Ranking 4 shapes of H₆⁵⁺

Shape I: Sites 1–6 are fixed at (0,0,0), (0,0,1), (0,1,1), (1,1,1), (1,2,1) and (2,1,1), in units of 1.4.
Shape II: Sites 1–6 are fixed at (0,0,0), (0,1,0), (0,1,1), (0,2,1), (1,1,1) and (2,1,1), in units of 1.4.
Shape III: Sites 1–6 are fixed at (0,0,1), (0,1,1), (0,2,1), (1,1,1), (2,1,0) and (2,1,1), in units of 1.4.
Shape IV: Sites 1–6 are fixed at (0,0,0), (0,1,0), (0,1,1), (1,0,0), (1,0,1) and (1,1,1), in units of 1.4.
Each site holds a proton. An electron in ℝ³ has H = −½Δ − Σ Zᵢ/rᵢ in atomic units, Zᵢ being the 6 charges and rᵢ its distances to them. How do I, II, III and IV rank by the ground energy E, and by E + U with the nuclear repulsion U?

Bounds are rounded outwards (lower ones down, upper ones up). Differences and the percentage come from the printed bounds.

First, each one's point group, its repulsion, and the upper bound from an atomic orbital exp(−Zᵢrᵢ) on the best site:
I (C₁): U = 5/1.4 + 4/√3.92 + 1/√5.88 + 1/2.8 + 2/√9.8 + 2/√11.76 is in [7.5833, 7.5834]. Site 4 feels the potential 3/1.4 + 1/1.98 + 1/2.42 ≈ 3.06, and gives E ≤ −3.20.
II (C₁): U = 5/1.4 + 4/√3.92 + 1/√5.88 + 1/2.8 + 3/√9.8 + 1/√11.76 is in [7.6111, 7.6112]. Site 3 feels the potential 3/1.4 + 1/1.98 + 1/2.8 ≈ 3.01, and gives E ≤ −3.15.
III (Cs): U = 5/1.4 + 3/√3.92 + 2/2.8 + 3/√9.8 + 2/√11.76 is in [7.3424, 7.3425]. Site 4 feels the potential 2/1.4 + 3/1.98 ≈ 2.94, and gives E ≤ −3.14.
IV (D₃d): U = 6/1.4 + 6/√3.92 + 3/√5.88 is in [8.5533, 8.5534]. Site 1 feels the potential 2/1.4 + 2/1.98 + 1/2.42 ≈ 2.85, and gives E ≤ −3.07.

By Lieb's monotonicity theorem, E can't fall if none of the 15 distances shrinks. No matching of equal nuclei does that for any two of I, II, III and IV.

Write E = −k²/2. Relative to −½Δ + k²/2, each k/rᵢ has the eigenvalue 1/n on the nth shell of Sturmians (hydrogen orbitals with exponent k) about its site. Raising these to 1/(N+1) past shell N can only strengthen the attraction, and dropping them only weaken it, so finite matrices enclose E (Birman–Schwinger). The table has these enclosures, and how many of the 6 pairs they order.
N | I | II | III | IV | by E | by E+U | time
2 | [−4.16, −2.38] | [−4.18, −2.45] | [−4.12, −2.28] | [−4.27, −2.74] | 0 | 0 | 0.1 s
4 | [−3.61, −3.37] | [−3.67, −3.42] | [−3.52, −3.25] | [−3.903, −3.805] | 3 | 3 | 0.1 s
6 | [−3.571, −3.533] | [−3.627, −3.590] | [−3.473, −3.431] | [−3.884, −3.859] | 6 | 5 | 0.4 s
8 | [−3.564, −3.549] | [−3.620, −3.605] | [−3.466, −3.449] | [−3.879, −3.867] | 6 | 6 | 2.7 s

With the best bounds above, the differences in E are II − IV in [0.247, 0.274], I − II in [0.041, 0.071] and III − I in [0.083, 0.115]. So IV < II < I < III. The widest enclosure is 4.2% of the least difference between IV and III, 0.401. The single orbitals wrongly put I below II, I below IV, II below IV and III below IV. The differences in E + U are II − III in [0.097, 0.130], I − II in [0.013, 0.044] and IV − I in [0.639, 0.668]. So III < II < I < IV. II beats I although its nuclei repel more.